Replacing an exponential by a rational function for an exponential well in three dimensions

(a) A particle in three dimensions has H = −∇² + V with V = 2r − 20e^(−r) (ħ²/2m = 1). E₀ is its lowest energy with angular momentum ℓ = 1. Enclose E₀ using only rational arithmetic for the lower bound.
(b) As in (a), with V = 2r − 150e^(−r).

Bounds are rounded outwards (lower ones down, upper ones up). Gaps and percentages come from the rounded numbers as printed.

(a) Writing ψ = rYf(r), with Y a spherical harmonic, makes f a radial function in 5 dimensions, with ∇²f = f″ + 4f′/r and weight r⁴.

For real W(r), integrating ‖f′ + Wf‖² by parts gives H = A†A + U, with A = d/dr + W and U = V + div W − W², where div W = W′ + 4W/r (it is enough to treat f that vanish near r = 0). As A†A ≥ 0, E₀ ≥ inf U, and a number lies under U if the difference can be written with no negative term. Cutting the series of e^r makes the well deeper, so V may be replaced by a rational function under it.

With V ≥ 2r − 20/(1 + r) and W = 7r/(2(r + 1)),
  div W − W² = −7(7r² − 8r − 10)/(4(r + 1)²)
  (r + 1)²(U + 23/7) = 2r³ − 139r²/28 + 18r/7 + 11/14 = (r − 4/3)²(2r + 31/84) + 7/54 ≥ 0
so E₀ ≥ −23/7 > −3.29.

With V ≥ 2r − 20/(1 + r + r²/2) and W = 19r/(5(r + 1)),
  div W − W² = −19(19r² − 20r − 25)/(25(r + 1)²)
  (r + 1)²(r² + 2r + 2)(U + 9/8) = 2r⁵ − 1063r⁴/200 + 241r³/50 + 79r²/200 − 17r/20 + 1/4 = (r − 3/2)²[(r − 1/3)²(2r + 1) + 23r²/150 + 29r/135] + 173r⁴/200 + 13r³/1350 ≥ 0
so E₀ ≥ −9/8 > −1.13.

Upper bound. With the true V, f = e^(−ar) has ⟨H⟩ = a² + 5/a − 20(2a/(2a + 1))⁵, least near a = 2.12. For a = 2, E₀ ≤ 4 + 5/2 − 20(4/5)⁵ = −67/1250 < −0.05.

So −1.13 ≤ E₀ ≤ −0.05, a gap of 24% of the kinetic energy (4.54). Numerically (uncertified) E₀ ≈ −0.305. On the same scale the lower bounds −3.29 and −1.13 miss it by 66% and 18%, and the upper by 5.6%.

(b) With V ≥ 2r − 150/(1 + r) and W = (19r + 2)/(2(r + 1)),
  div W − W² = −(361r³ − 76r² − 198r − 16)/(4r(r + 1)²)
  r(r + 1)²(U + 398/5) = 2r⁴ − 133r³/20 + 151r²/5 − 209r/10 + 4 = (r − 2/5)²[2(r − 3)² + 51r/8 + 7] + 23r³/40 + 19r²/50 ≥ 0
so E₀ ≥ −398/5 = −79.6.

With V ≥ 2r − 150/(1 + r + r²/2) and W = (56r + 1)/(2(r² + 2r + 2)),
  div W − W² = −(2800r³ − 788r² − 1131r − 16)/(4r(r² + 2r + 2)²)
  r(r² + 2r + 2)²(U + 569/8) = 2r⁶ + 633r⁵/8 + 601r⁴/2 − 415r³ + 174r² − 131r/4 + 4 = (r − 1/2)²[(4489/64)(r − 32/67)² + 2r⁴ + 64r³ + 18807r²/64] + 137r⁵/8 ≥ 0
so E₀ ≥ −569/8 > −71.2.

Upper bound. With the true V, f = e^(−ar) has ⟨H⟩ = a² + 5/a − 150(2a/(2a + 1))⁵, least near a = 4.72. For a = 5, E₀ ≤ 25 + 1 − 150(10/11)⁵ < −67.1.

So −71.2 ≤ E₀ ≤ −67.1, a gap of 18% of the kinetic energy (22.3). Numerically (uncertified) E₀ ≈ −68.85. On the same scale the lower bounds −79.6 and −71.2 miss it by 48% and 11%, and the upper by 7.8%.